Spin conditions in density-matrix bounds: chloroform (CHCl₃) with C–Cl at 2.6 Å, (6e, 6o)

The model geometry is C3v, with these bond lengths in Å: each C–Cl 1.77; C–H 1.09. Angle: Cl1–C–Cl2 110°. From there C–Cl1, C–Cl2 and C–Cl3 are set to 2.6 Å, the pieces moving rigidly. H is the Coulomb Hamiltonian of 6 electrons in the 6 natural orbitals of a CASSCF/6-31G solution, averaged equally over ³A′ and ¹A′, with 26 inner orbitals (16 a′, 10 a″) kept full. This finite model is defined by its integrals in double precision, and its lower bounds say nothing about the continuum.

Orbitals (Cs labels; main atomic weights):
1 (a′): σ(C–Cl); Cl 3p 42%, C 2p 33%
2 (a′): σ(C–Cl1); Cl1 3p 42%, C 2p 37%
3 (a″): σ(C–Cl2, C–Cl3); Cl2/Cl3 3p 63%, C 2p 37%
4 (a′): σ*(C–Cl); Cl 3p 58%, C 2p 21%
5 (a′): σ*(C–Cl1); C 2p 62%, Cl1 3p 25%
6 (a″): σ*(C–Cl2, C–Cl3); C 2p 62%, Cl2/Cl3 3p 37%

The determinant Φ with occupations |122100⟩ and unpaired spins up lies at −1416.3835 hartree. E is H's lowest triplet eigenvalue, in millihartree (mEh) from there, and −E will be called the correlation energy. How much does each way of imposing the spin tighten the lower bound, and can the bounds order the triplet and the singlet of this H?

Energy bounds are rounded outwards (lower ones down, upper ones up), unless marked ≈. The gaps and percentages that follow come from the printed numbers.

⟨H⟩ is linear in the one- and two-electron density matrices (the moments), so its minimum under conditions that every state obeys is a lower bound, here certified in interval arithmetic. The minimizing moments are called the optimum. With annihilators a, occupations n = a†a and their total N, ⟨B†B⟩ ≥ 0 for any linear combination B of monomials aa (D), a†a† (Q) or a†a (G). For aaa (T1) or a†aa (T2), the three-electron terms cancel in ⟨B†B + BB†⟩ ≥ 0. T2′ is ⟨B†B + CC†⟩ ≥ 0, where C is of type a†aa and B adds single annihilators to it.

Full CI (93 ³A′ functions) gives a state Ψ with the leading weights |122100⟩ 0.250, |212010⟩ 0.228, |221001⟩ 0.228, |111111⟩ 0.069, |120102⟩ 0.033, |102120⟩ 0.033 and occupations 1.437, 1.474, 1.474, 0.596, 0.509, 0.509. With such a weight, Φ may lie well above the Hartree–Fock determinant, which would make relative gaps look smaller. Another triplet lies only about 6.3 mEh higher, so an optimum may resemble a mixture of states more than Ψ. Ψ proves E ≤ −250.721 and is numerically exact, so a lower bound's gap to that is its own slack. The lowest singlet (¹A′, led by |222000⟩ 0.610, |121101⟩ 0.057) is at most −302.885, the lowest quintet (⁵A′, led by |112110⟩ 0.311, |121101⟩ 0.311) is at most −194.8 and the lowest septet (⁷A′, led by |111111⟩ 1.00) is at most −133.2.

With only ⟨X(N − 6)⟩ = 0, for X = 1 or a†a, every spin is admitted, so the singlet caps the bound at −302.885. ⟨X(S_z − 1)⟩ = 0 admits every S ≥ 1. ⟨S²⟩ = 2 on spin-averaged moments admits mixtures, such as 5/6 singlet and 1/6 septet (5/6×0 + 1/6×12 = 2). Those trial states give 5/6×(−302.885) + 1/6×(−133.2) ≈ −274.6, which is below E and caps that bound. One can also fix ⟨S²⟩ together with any S_z of the triplet. In the top component, S_z = 1, which is Ψ's and has 4 ↑ and 2 ↓ electrons, ⟨S₋S₊⟩ = 2 − 1×2 = 0, so ⟨XS₊⟩ = 0 as well.

Lower bounds on E, with gaps over the correlation energy:
imposed | moments | DQG | DQG+T1 | DQG+T1+T2′ | seconds | ⟨S²⟩ at DQG
no spin | 204 | −318.7 (27%) | −309.4 (23%) | −305.1 (22%) | 0.04/0.07/0.3 | 0.06
S², averaged | 204 | −299.7 (20%) | −281.8 (12%) | −279.7 (12%) | 0.04/0.06/0.3 | 2.00
S_z = 1 alone | 500 | −264.44 (5.5%) | −256.02 (2.1%) | −252.714 (0.79%) | 0.1/0.2/1.5 | 2.06
S², S_z = 0 | 500 | −299.6 (19%) | −281.8 (12%) | −279.7 (12%) | 0.1/0.2/1.3 | 2.00
S², S_z = 1, S₊ | 500 | −263.77 (5.2%) | −255.90 (2.1%) | −252.692 (0.79%) | 0.1/0.2/1.5 | 2.00

The top component closes 73% of the averaged DQG gap.

With S_z = 1 alone, the DQG optimum breaks ⟨XS₊⟩ = 0 for X = a†₄↓a₄↑.
term of XS₊ | Ψ | that optimum
a†₁↑a†₄↓a₄↑a₁↓ | −0.006 | −0.008
a†₂↑a†₄↓a₄↑a₂↓ | 0.003 | 0.006
a†₃↑a†₄↓a₄↑a₃↓ | 0.003 | 0.006
n₄↓ − n₄↑n₄↓ | 0.032 | 0.036
a†₄↓a†₅↑a₅↓a₄↑ | −0.016 | −0.007
a†₄↓a†₆↑a₆↓a₄↑ | −0.016 | −0.007
sum | 0.000 | 0.026

Even in the top component, the DQG optimum violates T1, for example on orbitals 1 [σ(C–Cl)], 2 [σ(C–Cl1)], 3 [σ(C–Cl2, C–Cl3)], 5 [σ*(C–Cl1)] and 6 [σ*(C–Cl2, C–Cl3)]. Take B₁ = a₆↑a₂↓a₁↓ and B₂ = a₅↑a₃↓a₁↓ (braces are anticommutators).
rounded mean of | Ψ | DQG
{B₁†, B₁} = n₁↓n₂↓n₆↑ + (1−n₁↓)(1−n₂↓)(1−n₆↑) = 1 − n₁↓ − n₂↓ − n₆↑ + n₁↓n₂↓ + n₁↓n₆↑ + n₂↓n₆↑ | 0.313 | 0.182
{B₂†, B₂} = n₁↓n₃↓n₅↑ + (1−n₁↓)(1−n₃↓)(1−n₅↑) | 0.313 | 0.182
{B₁†, B₂} = [n₁↓ + (1−n₁↓)]a†₂↓a†₆↑a₅↑a₃↓ = a†₂↓a†₆↑a₅↑a₃↓ | 0.302 | 0.223
In the last column the cross term's size exceeds the Cauchy–Schwarz limit √(0.182×0.182) = 0.182. For B = B₁ − B₂, ⟨B†B + BB†⟩ = 0.182 + 0.182 − 2×0.223 = −0.082, against 0.022 in Ψ. Alone, this 2×2 block gives E ≥ −263.65, closing 0.9% of the gap.

There too, the DQG optimum violates T2, for example on orbitals 1 [σ(C–Cl)], 2 [σ(C–Cl1)], 3 [σ(C–Cl2, C–Cl3)], 4 [σ*(C–Cl)] and 6 [σ*(C–Cl2, C–Cl3)]. Take B₁ = a†₃↓a₄↑a₃↑, B₂ = a†₁↓a₆↑a₃↑ and B₃ = a†₂↓a₆↑a₃↑.
rounded mean of | Ψ | DQG
{B₁†, B₁} = n₃↑(1−n₃↓)n₄↑ + (1−n₃↑)n₃↓(1−n₄↑) = n₃↓ − n₃↑n₃↓ + n₃↑n₄↑ − n₃↓n₄↑ | 0.082 | 0.242
{B₂†, B₂} = (1−n₁↓)n₃↑n₆↑ + n₁↓(1−n₃↑)(1−n₆↑) | 0.069 | 0.087
{B₃†, B₃} = (1−n₂↓)n₃↑n₆↑ + n₂↓(1−n₃↑)(1−n₆↑) | 0.059 | 0.030
{B₁†, B₂} = −[n₃↑ + (1−n₃↑)]a†₁↓a†₄↑a₆↑a₃↓ = −a†₁↓a†₄↑a₆↑a₃↓ | −0.007 | −0.097
{B₁†, B₃} = −[n₃↑ + (1−n₃↑)]a†₂↓a†₄↑a₆↑a₃↓ = −a†₂↓a†₄↑a₆↑a₃↓ | 0.004 | 0.058
{B₂†, B₃} = −[n₃↑n₆↑ − (1−n₃↑)(1−n₆↑)]a†₂↓a₁↓ = (1 − n₃↑ − n₆↑)a†₂↓a₁↓ | 0.000 | 0.023
For B = B₁ + B₂ − 2B₃, the last column gives ⟨B†B + BB†⟩ = 0.242 + 0.087 + 4×0.030 − 2×0.097 − 4×0.058 − 4×0.023 = −0.069, against 0.357 in Ψ. Alone, this 3×3 block gives E ≥ −263.75, closing 0.2% of the gap.

With averaged moments, the DQG optimum violates T1, for example on orbitals 1 [σ(C–Cl)], 3 [σ(C–Cl2, C–Cl3)] and 6 [σ*(C–Cl2, C–Cl3)]. Take B₁ = a₆↑a₁↓a₁↑ and B₂ = a₆↑a₃↓a₃↑.
rounded mean of | averaged Ψ | DQG
{B₁†, B₁} = n₁↑n₁↓n₆↑ + (1−n₁↑)(1−n₁↓)(1−n₆↑) = 1 − n₁↑ − n₁↓ − n₆↑ + n₁↑n₁↓ + n₁↑n₆↑ + n₁↓n₆↑ | 0.196 | 0.034
{B₂†, B₂} = n₃↑n₃↓n₆↑ + (1−n₃↑)(1−n₃↓)(1−n₆↑) | 0.011 | 0.002
{B₁†, B₂} = [n₆↑ + (1−n₆↑)]a†₁↑a†₁↓a₃↓a₃↑ = a†₁↑a†₁↓a₃↓a₃↑ | 0.015 | 0.045
In the last column the cross term's size exceeds the Cauchy–Schwarz limit √(0.034×0.002) = 0.008. For B = B₁ − B₂, ⟨B†B + BB†⟩ = 0.034 + 0.002 − 2×0.045 = −0.054, against 0.177 in the averaged Ψ.

The singlet is bounded with averaged moments and ⟨S²⟩ = 0. With the top component's bounds and the two trial energies, that encloses its height above the triplet.
conditions | singlet ≥ | at least | at most
DQG | −318.29 | −318.29 − (−250.721) = −67.569 | −302.885 − (−263.77) = −39.115
DQG+T1 | −309.06 | −309.06 − (−250.721) = −58.339 | −302.885 − (−255.90) = −46.985
DQG+T1+T2′ | −305.03 | −305.03 − (−250.721) = −54.309 | −302.885 − (−252.692) = −50.193
DQG proves that the singlet is the lower of the two in these orbitals, and the last rung pins the splitting to a width of 4.116, or 7.9% of the trial energies' difference.